Classical Heisenberg spins on the bcc lattice, with J₁, J₂, J₄ and J₆

The infinite bcc lattice consists of the integer points (x, y, z) with all three coordinates even or all odd, with metric R² = x² + y² + z². Each site has a classical unit vector S in three dimensions, and H = Σ J Sᵢ·Sⱼ, counting each pair once, with couplings labelled by symmetry class.

class | R² | example | pairs per site
1 | 3 | (0,0,0) to (1,1,1) | 4
2 | 4 | (0,0,0) to (2,0,0) | 3
4 | 11 | (0,0,0) to (3,1,1) | 12
6 | 16 | (0,0,0) to (4,0,0) | 3

Bound the ground-state energy per site, E₀, for (J₁, J₂, J₄, J₆) = (8, 8, 1, 3), (−10, 8, 1, −3), (−10, 2, 1, 2) and (−8, 2, 2, −3).

Decimal bounds are rounded outwards (lower ones down, upper ones up). The field that saturates the spins is rounded up, and gaps come from the printed bounds.

The Luttinger–Tisza method relaxes |S| = 1 on every site to ⟨|S|²⟩ = 1 on average. The energy is then a quadratic form in Fourier modes, so E₀ ≥ min λ(k), where λ is Λ = ½ Σ J e^(ik·r), summed over the separations r. Here k·r = ux + vy + wz.
Λ = 4J₁ cos u cos v cos w + J₂(cos 2u + cos 2v + cos 2w) + 4J₄(cos 3u cos v cos w + cos u cos 3v cos w + cos u cos v cos 3w) + J₆(cos 4u + cos 4v + cos 4w)

Symmetric points of the zone give:
k₁ = (0°, 0°, 0°): 4J₁ + 3J₂ + 12J₄ + 3J₆
k₂ = (180°, 0°, 0°): 3J₂ + 3J₆ − 4J₁ − 12J₄
k₃ = (90°, 90°, 0°): 3J₆ − J₂
k₄ = (90°, 90°, 90°): 3J₆ − 3J₂

For (8, 8, 1, 3), in terms of each class's mean C = ⟨Sᵢ·Sⱼ⟩, the energy per site is E = 32C₁ + 24C₂ + 12C₄ + 9C₆ ≥ −77. A squared sum of the spins a, b, c, … of a cluster is never negative, and averaging it over the cluster's symmetry images constrains these means. Brackets give the classes of its pairs. Elaborate squares can do better than simple ones, but are listed only where they match the best bound from λ.
On the tetrahedron a (3,1,−1), b (0,0,0), c (0,2,0), d (3,1,1) [ad, bc in class 2; ab, ac, bd, cd in 4], ⟨|b + c − a − d|²⟩ = 4 + 4C₂ − 8C₄, so L₁ = 1 + C₂ − 2C₄ ≥ 0.
On the 5-site cluster a (−2,0,0), b (0,0,0), c (2,0,0), d (−1,1,1), e (1,1,1) [ad, bd, be, ce in 1; ab, bc, de in 2; ae, cd in 4; ac in 6], L₂ = ⟨|a + b + c + d + e|²⟩ = 5 + 8C₁ + 6C₂ + 4C₄ + 2C₆ ≥ 0.
On a (−2,0,0), b (0,0,0), c (2,0,0), d (1,−1,1), e (1,1,1) [bd, be, cd, ce in 1; ab, bc, de in 2; ad, ae in 4; ac in 6], ⟨|a + b + 2c + d + e|²⟩ = 8 + 12C₁ + 8C₂ + 4C₄ + 4C₆, so L₃ = 2 + 3C₁ + 2C₂ + C₄ + C₆ ≥ 0. So E + 43/2 = L₁ + (5/2)L₂ + 4L₃ ≥ 0.
In floating point, λ = 77, −11, 1, −15 at the symmetric points. A numerical search suggests the line k = (2q, q, q). Along it, with t = cos 2q, λ = 32t⁴ + 16t³ + 18t² + 22t − 11, which is least at t = −1/2. The least found is −35/2, at k = (120°, 60°, 60°). A grid of N steps along each reciprocal period misses at most B(2π/N)²/8, where B sums bounds on Λ's second derivatives in those phases. With B = 234, the grids N = 8, 64, 8192 (refined only where needed, in interval arithmetic) have the least λ = −16.3137, −17.4761, −17.5000, and so prove E₀ ≥ −34.4, −17.76, −17.5001, in 0.5 s.
Coplanar spins at azimuth k·r on the site at r, with k = (120°, 60°, 60°), all at polar angle 90° (as whenever none is given), have C = (−1/8, −1/2, 1/4, −1/2) and E = −35/2. So −17.5001 ≤ E₀ ≤ −35/2. Relative to the size of the upper bound, the gaps were 340% (bonds), 23% (squares) and 0.00057% (Luttinger–Tisza, all from the grid and rounding). The lower bound used only ⟨|S|²⟩ = 1, so it holds for every mode. The uniform mode has eigenvalue 77, so at magnetization M, E ≥ −17.5001 + 94.5001M², and a field h ≥ 189.01, which adds −hM, saturates the spins.

For (−10, 8, 1, −3), E = −40C₁ + 24C₂ + 12C₄ − 9C₆ ≥ −85.
On the tetrahedron a (0,0,0), b (2,0,0), c (1,−1,1), d (1,1,1) [ac, ad, bc, bd in 1; ab, cd in 2], ⟨|c + d − a − b|²⟩ = 4 − 8C₁ + 4C₂, so L₄ = 1 − 2C₁ + C₂ ≥ 0.
On the tetrahedron a (0,0,0), b (4,0,0), c (1,−1,1), d (1,1,1) [ac, ad in 1; cd in 2; bc, bd in 4; ab in 6], ⟨|b + c + d − a|²⟩ = 4 − 4C₁ + 2C₂ + 4C₄ − 2C₆, so L₅ = 2 − 2C₁ + C₂ + 2C₄ − C₆ ≥ 0. So E + 33 = 14L₄ + 6L₅ + 4(1 + C₂) + 3(1 − C₆) ≥ 0.
Here λ = −13, 43, −17, −33 at the symmetric points. The least found is −33, at k₄.
Coplanar spins with k = (90°, 90°, 90°) have C = (0, −1, 0, 1) and E = −33. So E₀ = −33. The gaps were 158% (bonds) and 0 (squares).

For (−10, 2, 1, 2), E = −40C₁ + 6C₂ + 12C₄ + 6C₆ ≥ −64.
On (−2,0,0), (0,0,0), (2,0,0) [ab, bc in 2; ac in 6], L₆ = ⟨|a − b + c|²⟩ = 3 − 4C₂ + 2C₆ ≥ 0.
On the tetrahedron a (0,0,0), b (0,2,0), c (1,1,1), d (3,1,1) [ac, bc in 1; ab, cd in 2; ad, bd in 4], ⟨|a + b − c + d|²⟩ = 4 − 4C₁ + 4C₄, so L₇ = 1 − C₁ + C₄ ≥ 0. So E + 34 = 14L₄ + 2L₆ + 12L₇ + 2(1 + C₆) ≥ 0.
Here λ = −16, 40, 4, 0 at the symmetric points. A numerical search suggests the line k = (q, q, q). Along it, with t = cos q, λ = 48t⁵ + 48t⁴ − 76t³ − 36t², which is least at t = 0.8156. The least found is −26.6174, at k = (35.3°, 35.3°, 35.3°). With B = 186, the grids N = 8, 64, 8192 have the least λ = −24.3848, −26.5736, −26.6174, and so prove E₀ ≥ −38.8, −26.80, −26.6175, in 0.2 s.
Coplanar spins with k = (35.3°, 35.3°, 35.3°) have C = (0.543613, 0.332161, −0.182479, −0.779338) and E ≤ −26.6173. So −26.6175 ≤ E₀ ≤ −26.6173. The gaps were 140% (bonds), 28% (squares) and 0.00075% (Luttinger–Tisza, all from the grid and rounding).

For (−8, 2, 2, −3), E = −32C₁ + 6C₂ + 24C₄ − 9C₆ ≥ −71.
On a (0,0,0), b (2,0,0), c (−1,1,1), d (3,1,1) [ac, bd in 1; ab in 2; ad, bc in 4; cd in 6], ⟨|b + c − a − d|²⟩ = 4 − 4C₁ − 2C₂ + 4C₄ − 2C₆, so L₈ = 2 − 2C₁ − C₂ + 2C₄ − C₆ ≥ 0.
On a (1,1,−1), b (−2,0,0), c (0,0,0), d (2,0,0), e (0,2,0), f (1,1,1) [ac, ad, ae, cf, df, ef in 1; af, bc, cd, ce in 2; be, de in a further class 3, with R² = 8; ab, bf in 4; bd in 6], ⟨|a + b − c − d − e + f|²⟩ = 6 − 12C₁ + 4C₂ + 4C₄ − 2C₆, so L₉ = 3 − 6C₁ + 2C₂ + 2C₄ − C₆ ≥ 0.
On a (0,0,0), b (−1,1,1), c (3,1,1), d (1,3,1), e (0,0,2) [ab, be in 1; ae in 2; bd, cd in 3; ac, ad, ce, de in 4; bc in 6], L₁₀ = ⟨|a − b + c + d + e|²⟩ = 5 − 4C₁ + 2C₂ + 8C₄ − 2C₆ ≥ 0. So E + 164/7 = (6/7)L₇ + (22/7)L₈ + (23/7)L₉ + (9/7)L₁₀ ≥ 0.
Here λ = −11, 5, −11, −15 at the symmetric points. A numerical search suggests the line k = (q, 0, 0). Along it, with t = cos q, λ = −24t⁴ + 32t³ + 28t² − 40t − 7, which is least at t = 1/2. The least found is −35/2, at k = (60°, 0°, 0°). With B = 264, the grids N = 8, 64, 8192 have the least λ = −15.9706, −17.4669, −17.5000, and so prove E₀ ≥ −36.4, −17.79, −17.5001, in 0.4 s.
Coplanar spins with k = (60°, 0°, 0°) have C = (1/2, 1/2, 0, 1/2) and E = −35/2. So −17.5001 ≤ E₀ ≤ −35/2. The gaps were 306% (bonds), 34% (squares) and 0.00057% (Luttinger–Tisza, all from the grid and rounding).